Quantum Max Cut on a graph with 11 vertices and 16 edges

On 11 qubits, hᵢⱼ = (1 − SWAPᵢⱼ)/2 projects on a singlet. Bound the top eigenvalue λ of Σ hᵢⱼ over the 16 edges 1–2, 1–11, 2–3, 3–4, 3–10, 4–5, 4–9, 5–6, 6–7, 6–8, 6–9, 7–8, 7–9, 8–9, 9–10, 10–11.

Bounds are rounded outwards (lower ones down, upper ones up). Percentages come from the printed bounds, and the share of λ that the matching achieves is rounded down.

Any state's score bounds λ from below. A maximum cut, {1,3,5,8,9,11} | {2,4,6,7,10}, misses 1–11, 6–7, 8–9, and scores 13/2 as a product state. Singlets on the matching 1–11, 3–10, 4–5, 6–8, 7–9 leave 1/4 on the other edges, and score 5 + 11/4 = 7.75.

From above, a star of d edges has Σh ≤ (d+1)/2, so the positive parts of 2⟨h⟩ − 1 form a fractional matching. Its dual, yᵢ + yⱼ ≥ 1 with y = 1/2 on every vertex, gives λ ≤ (16 + 5.5)/2 = 10.75.

Squares of Hermitian operators are nonnegative, and expand by h² = h and {hᵢⱼ, hᵢₖ} = (hᵢⱼ + hᵢₖ − hⱼₖ)/2.
  (3 − 2(h₁,₂ + h₁,₁₁))² = 9 − 6(h₁,₂ + h₁,₁₁) − 2h₂,₁₁, weight 14
  (3 − 2(h₁,₂ + h₂,₃))² = 9 − 6(h₁,₂ + h₂,₃) − 2h₁,₃, weight 15
  (2 − (h₂,₃ + h₃,₄ + h₃,₁₀))² = 4 − 2(h₂,₃ + h₃,₄ + h₃,₁₀) − 0.5(h₂,₄ + h₂,₁₀ + h₄,₁₀), weight 42
  (2 − (h₃,₄ + h₄,₅ + h₄,₉))² = 4 − 2(h₃,₄ + h₄,₅ + h₄,₉) − 0.5(h₃,₅ + h₃,₉ + h₅,₉), weight 45
  (3 − 2(h₄,₅ + h₅,₆))² = 9 − 6(h₄,₅ + h₅,₆) − 2h₄,₆, weight 14
  (2 − (h₅,₆ + h₆,₇ + h₆,₈ + h₆,₉))² = 4 − 1.5(h₅,₆ + h₆,₇ + h₆,₈ + h₆,₉) − 0.5(h₅,₇ + h₅,₈ + h₅,₉ + h₇,₈ + h₇,₉ + h₈,₉), weight 60
  (8 − 3(h₄,₉ + h₆,₉ + h₇,₉ + h₈,₉ + h₉,₁₀))² = 64 − 21(h₄,₉ + h₆,₉ + h₇,₉ + h₈,₉ + h₉,₁₀) − 4.5(h₄,₆ + h₄,₇ + h₄,₈ + h₄,₁₀ + h₆,₇ + h₆,₈ + h₆,₁₀ + h₇,₈ + h₇,₁₀ + h₈,₁₀), weight 4
  (2 − (h₃,₁₀ + h₉,₁₀ + h₁₀,₁₁))² = 4 − 2(h₃,₁₀ + h₉,₁₀ + h₁₀,₁₁) − 0.5(h₃,₉ + h₃,₁₁ + h₉,₁₁), weight 45
  (3 − 2(h₁,₁₁ + h₁₀,₁₁))² = 9 − 6(h₁,₁₁ + h₁₀,₁₁) − 2h₁,₁₀, weight 14
  (3 − 2(h₆,₇ + h₆,₈ + h₇,₈))² = 9 − 6(h₆,₇ + h₆,₈ + h₇,₈), weight 11
  (3 − 2(h₇,₈ + h₇,₉ + h₈,₉))² = 9 − 6(h₇,₈ + h₇,₉ + h₈,₉), weight 10
The weighted sum is ≥ 0, with constant 14×9 + 15×9 + 42×4 + 45×4 + 14×9 + 60×4 + 4×64 + 45×4 + 14×9 + 11×9 + 10×9 = 1726. Dropping non-edges, each coefficient of −h should reach 174:
  1–2: 14×6 + 15×6 = 174
  1–11: 2×14×6 = 168, short by 6
  2–3: 15×6 + 42×2 = 174
  3–4: 42×2 + 45×2 = 174
  3–10: 42×2 + 45×2 = 174
  4–5: 45×2 + 14×6 = 174
  4–9: 45×2 + 4×21 = 174
  5–6: 14×6 + 60×1.5 = 174
  6–7, 6–8: 60×1.5 + 4×4.5 + 11×6 = 174
  6–9: 60×1.5 + 4×21 = 174
  7–8: 60×0.5 + 4×4.5 + 11×6 + 10×6 = 174
  7–9, 8–9: 60×0.5 + 4×21 + 10×6 = 174
  9–10: 4×21 + 45×2 = 174
  10–11: 45×2 + 14×6 = 174
Since h ≤ 1, λ ≤ (1726 + 6)/174 < 9.9541.

Diagonalization certifies 9.02249 ≤ λ ≤ 9.02250. Measured from the lower end, the stars are 19% off and these squares 10%. At level k of a hierarchy, a semidefinite program finds the best sum of squares of degree-k polynomials in Paulis or swaps:
  Pauli level 1 (46 moments): λ ≤ 12.2466, 36% off
  swap level 1 (748 moments, 0.3 s): λ ≤ 9.2444, 2.5% off
  Pauli level 2 (748 moments, 0.5 s): λ ≤ 9.1101, 0.97% off
  swap level 1 plus products of two edges (2314 moments, 8 s): λ ≤ 9.02252, <0.001% off

Uncertified ⟨h⟩ at swap level 1 (in brackets, the top eigenstate), for one edge of each symmetry class: 0.69 (0.72) on 1–2, 0.67 (0.72) on 1–11, 0.63 (0.40) on 2–3, 0.66 (0.66) on 3–4, 0.57 (0.74) on 3–10, 0.67 (0.64) on 4–5, 0.61 (0.64) on 4–9, 0.77 (0.81) on 5–6, 0.29 (0.25) on 6–7, 0.62 (0.64) on 6–9, 0.91 (1.00) on 7–8, 0.29 (0.25) on 7–9, 0.65 (0.66) on 9–10, 0.64 (0.40) on 10–11. The relaxation puts 17.696 on the 55 pairs within {1…11}, where a total spin ≥ 1/2 allows (11 − 1)(11 + 3)/8 = 17.5. That constraint alone gives 9.2300, closing 6% of the gap. Summed before rounding, the relaxation puts 3.189 on 1–2, 1–11, 2–3, 3–10, 10–11, whose top eigenvalue is ≈ 3.118. That constraint alone gives 9.2213, closing 10% of the gap.

Total spin 11/2 scores 0. For each lower total spin S, the top eigenvalue, and its bound from swap level 1 with ⟨hS²⟩ = S(S+1)⟨h⟩ imposed:
  S = 9/2, irrep [10,1], dimension 11 − 1 = 10: 3.224; bound 3.225
  S = 7/2, irrep [9,2], dimension 55 − 11 = 44: 5.367; bound 5.547
  S = 5/2, irrep [8,3], dimension 165 − 55 = 110: 7.007; bound 7.404
  S = 3/2, irrep [7,4], dimension 330 − 165 = 165: 8.378; bound 8.642
  S = 1/2, irrep [6,5], dimension 462 − 330 = 132: 9.022; bound 9.223
Only S = 1/2 has a bound reaching λ.

By the printed squares alone, the matching achieves 7.75/9.9541 ≥ 77.8% of λ.